Anticommutators of three-fermion operators for the Hubbard model on a square

The number of electrons is free. H is the hopping below for each spin, plus U(n↑ − ½)(n↓ − ½) on each site. Enclose the lowest eigenvalue E₀ for
  (a) the hopping (−c₁†c₂ − c₁†c₄ − c₂†c₃ − c₃†c₄ + h.c.), with U = 24
  (b) the hopping (−2c₁†c₂ − 2c₁†c₄ − 2c₂†c₃ − 2c₃†c₄ + h.c.), with U = 8
  (c) the hopping (−3c₁†c₂ − 3c₁†c₄ − 3c₂†c₃ − 3c₃†c₄ + h.c.), with U = 8
  (d) the hopping (−4c₁†c₂ − 4c₁†c₄ − 4c₂†c₃ − 4c₃†c₄ + h.c.), with U = 8

Bounds are rounded outwards (lower ones down, upper ones up). Percentages come from the rounded numbers as printed.

(a) For the annihilator χ of one site and spin, let ζ = 2n − 1 for the opposite spin there. Let η be (U/8)ζχ plus each neighbour's annihilator times a share of that bond's hopping. Then η†η + ηη† is the number r², the sum of the squared coefficients. With A = rχ + η and B = rχ − η, A†A + BB† = 2r(r + K), where K is the site's shares of the bonds plus half its interaction. So K ≥ −r. Take
  at c₁, η = 3ζc₁ − (1/2)c₂ − (1/2)c₄, r² = 9 + 1/4 + 1/4 = 19/2
  at c₂, η = 3ζc₂ − (1/2)c₁ − (1/2)c₃, r² = 9 + 1/4 + 1/4 = 19/2
  at c₃, η = 3ζc₃ − (1/2)c₂ − (1/2)c₄, r² = 9 + 1/4 + 1/4 = 19/2
  at c₄, η = 3ζc₄ − (1/2)c₁ − (1/2)c₃, r² = 9 + 1/4 + 1/4 = 19/2
Each bond's two shares add up to its hopping, so H is the sum of the K over sites and spins, and E₀ ≥ −2(√38/2 + √38/2 + √38/2 + √38/2) = −4√38 ≥ −24.6577.

For an upper bound, use a product of dimers, between which hopping has mean 0. A dimer with hopping t and repulsions U and U′ has the ground-state energy −√(4t² + (U + U′)²/16), and a lone electron has −U/4. Take the dimers 1–4 and 2–3. Then E₀ ≤ −√(4 + 144) − √(4 + 144) = −4√37 ≤ −24.3310.

Hence −24.6577 ≤ E₀ ≤ −24.3310, a gap of 99% of the trial energy's depth below the level of separate atoms (at −24). Numerically (uncertified) E₀ ≈ −24.4916, so the lower bound has 51% of the slack.

(b) Take
  at c₁, η = ζc₁ − c₂ − c₄, r² = 1 + 1 + 1 = 3
  at c₂, η = ζc₂ − c₁ − c₃, r² = 1 + 1 + 1 = 3
  at c₃, η = ζc₃ − c₂ − c₄, r² = 1 + 1 + 1 = 3
  at c₄, η = ζc₄ − c₁ − c₃, r² = 1 + 1 + 1 = 3
So E₀ ≥ −2(√3 + √3 + √3 + √3) = −8√3 ≥ −13.8565.

Take the dimers 1–4 and 2–3. Then E₀ ≤ −√(16 + 16) − √(16 + 16) = −8√2 ≤ −11.3137.

Hence −13.8565 ≤ E₀ ≤ −11.3137, a gap of 77% of the trial energy's depth below the level of separate atoms (at −8). Numerically E₀ ≈ −12.2055, so the lower bound has 65% of the slack.

(c) Take
  at c₁, η = ζc₁ − (3/2)c₂ − (3/2)c₄, r² = 1 + 9/4 + 9/4 = 11/2
  at c₂, η = ζc₂ − (3/2)c₁ − (3/2)c₃, r² = 1 + 9/4 + 9/4 = 11/2
  at c₃, η = ζc₃ − (3/2)c₂ − (3/2)c₄, r² = 1 + 9/4 + 9/4 = 11/2
  at c₄, η = ζc₄ − (3/2)c₁ − (3/2)c₃, r² = 1 + 9/4 + 9/4 = 11/2
So E₀ ≥ −2(√22/2 + √22/2 + √22/2 + √22/2) = −4√22 ≥ −18.7617.

Take the dimers 1–4 and 2–3. Then E₀ ≤ −√(36 + 16) − √(36 + 16) = −4√13 ≤ −14.4222.

Hence −18.7617 ≤ E₀ ≤ −14.4222, a gap of 68% of the trial energy's depth below the level of separate atoms (at −8). Numerically E₀ ≈ −15.6465, so the lower bound has 72% of the slack.

(d) Take
  at c₁, η = ζc₁ − 2c₂ − 2c₄, r² = 1 + 4 + 4 = 9
  at c₂, η = ζc₂ − 2c₁ − 2c₃, r² = 1 + 4 + 4 = 9
  at c₃, η = ζc₃ − 2c₂ − 2c₄, r² = 1 + 4 + 4 = 9
  at c₄, η = ζc₄ − 2c₁ − 2c₃, r² = 1 + 4 + 4 = 9
So E₀ ≥ −2(3 + 3 + 3 + 3) = −24.

Take the dimers 1–4 and 2–3. Then E₀ ≤ −√(64 + 16) − √(64 + 16) = −8√5 ≤ −17.8885.

Hence −24 ≤ E₀ ≤ −17.8885, a gap of 62% of the trial energy's depth below the level of separate atoms (at −8). Numerically E₀ ≈ −19.3137, so the lower bound has 77% of the slack.